Exactly solvable pieces for the spin-3/2 Heisenberg model on a 3/8-depleted body-centred cubic lattice, J = (1, 3/4)

Spins 3/2 sit on an infinite body-centred cubic lattice with 3/8 of its sites removed. Its 3D cell has five sites (A1, A2, B1, B2, C), and B1(−1,−1,−1) is B1 shifted by (−1,−1,−1) cells. Each cell's twelve bonds form two symmetry classes:
class 1, J₁ = 1: A1–B1, A1–B1(−1,−1,−1), A1–B2, A1–B2(0,1,0), A2–B1, A2–B1(0,−1,0), A2–B2, A2–B2(1,1,1) (making sheets)
class 2, J₂ = 3/4: A1–C, A1–C(−1,0,0), A2–C, A2–C(0,0,1) (making sheets)
H = Σ J Sᵢ·Sⱼ counts each bond once, with ħ = 1. Bound the ground-state energy per site, e.

Decimal bounds are rounded outwards (lower ones down, upper ones up). Gaps and percentages come from the printed numbers.

Let cₖ be the mean of ⟨S·S⟩ over class k. The classes have 8/5 and 4/5 bonds per site, so e = (8/5)c₁ + (3/5)c₂. An operator inequality on a small piece, averaged over its symmetry copies, constrains c₁ and c₂ in any state. Minimizing e under such constraints gives a lower bound. A piece's sites are numbered as listed, and a sum of spins shares its letter with its quantum number.

Single bonds allow −15/4 ≤ c₁, c₂ ≤ 9/4, so e ≥ −33/4, with the optimum c = (−15/4, −15/4).

Stars.
(a) On the four-arm star {A1, B1, B2, B2(0,1,0), B1(−1,−1,−1)}, K = S₂+S₃+S₄+S₅ and T = S₁+K give S₁·K = (1/2)T(T+1) − (1/2)K(K+1) − 15/8, with minimum −21/2 at (K, T) = (6, 9/2) (next −9 at (5, 7/2), then −15/2 at (4, 5/2)). Its four bonds of class 1 give 4c₁ ≥ −21/2, which the last optimum's −15 violates.
(b) On the six-arm star {A1, B1, B2, C, B2(0,1,0), C(−1,0,0), B1(−1,−1,−1)}, K = S₂+…+S₇ and T = S₁+K give S₁·K = (1/2)T(T+1) − (1/2)K(K+1) − 15/8, with minimum −15 at (K, T) = (9, 15/2) (next −27/2 at (8, 13/2), then −12 at (7, 11/2)). Its bonds 1–2, 1–3, 1–5, 1–7 (class 1) and 1–4, 1–6 (class 2) give 4c₁ + 2c₂ ≥ −15, which the last optimum's −45/2 violates.
By (a) and (b), e = (1/10)(4c₁) + (3/10)(4c₁ + 2c₂) ≥ −21/20 − 9/2 = −111/20, now at c = (−21/8, −9/4).

Complete multipartite pieces.
(c) On the square {A1, A2, B1, B2} (opposite corners first), K = S₁+S₂, L = S₃+S₄ and T = K+L give K·L = (1/2)T(T+1) − (1/2)L(L+1) − (1/2)K(K+1), with minimum −12 at (K, L, T) = (3, 3, 0) (next −11 at (3, 3, 1)). Its four bonds of class 1 give 4c₁ ≥ −12, which the last optimum's −21/2 satisfies.
They gain nothing, as c = (−21/8, −9/4) still satisfies all 3 inequalities kept for these pieces. The others are 2c₁ + 2c₂ ≥ −12, from equal weights on the square {A1, A2, B1, C} (opposite corners first); and 4c₁ + 2c₂ ≥ −33/2, from equal weights on the complete bipartite graph of 2 + 3 sites {A1, A2, B1, B2, C}.

Trial states give upper bounds.
Put B1, B2 and C down and A1 and A2 up in every cell. Then 8 of 8 and 4 of 4 bonds are antiparallel, so c = (−9/4, −9/4) and e ≤ −99/20 = −4.95.
On each antiparallel bond, with i up and j down, now apply exp(−2iθ SˣᵢSʸⱼ), and write s = sin θ, u = cos θ. These gates commute, and a partner of spin S shortens a site's mean spin by u^(2S). Summing 2S over a site's partners gives m = 18 (A1, A2) and 12 (B1, B2, C). With g = uᵐ⁻¹, a gated bond's ⟨S·S⟩ is multiplied by gᵢgⱼ + s(gᵢ + gⱼ):
  c₁ = −(9/4)u²⁸ − (9/4)su¹¹ − (9/4)su¹⁷
  c₂ = −(9/4)u²⁸ − (9/4)su¹¹ − (9/4)su¹⁷
At s = 0.07, c ≈ (−2.40483, −2.40483) and e ≤ −5.2906.

Each row keeps the pieces above it, except in the last column. Gaps run from the exact fractions above to the −5.2906 of the gated state, relative to its magnitude.
pieces added | inequalities kept for these pieces (the strongest for each left side) | e ≥ | gap | e ≥ from these and single bonds
single bonds | 4 | −8.2500 | 56% | −8.2500
stars | 6 | −5.5500 | 4.9% | −5.5500
complete multipartite pieces | 3 | −5.5500 | 4.9% | −6.1500
The last column also rests on:
  for complete multipartite pieces, e = (1/10)(4c₁) + (3/10)(4c₁ + 2c₂) ≥ −6/5 − 99/20 = −123/20
Of the inequalities kept in all rows together, four aren't printed above, as no bound in the table needs them.

So −5.5500 ≤ e ≤ −5.2906. The gated state leaves slack 0.8807 in (a) and 0.5710 in (b). Multiplied by 1/10 and 3/10, that is 34% and 66% of the gap of 0.2594. With e ≤ −5.2906, single bonds and the lettered inequalities force −2.625 ≤ c₁ ≤ −1.976; −3.547 ≤ c₂ ≤ −1.817.

Varying J₂ alone also uses:
  4c₂ ≥ −21/2, from equal weights on the four-arm star {C, A1, A2, A1(1,0,0), A2(0,0,−1)}
The bound is then a broken line:
J₂ | optimal c | e ≥
0 to 1 | (−21/8, −9/4) | −21/5 − (9/5)J₂
1 to 2 | (−39/16, −21/8) | −39/10 − (21/10)J₂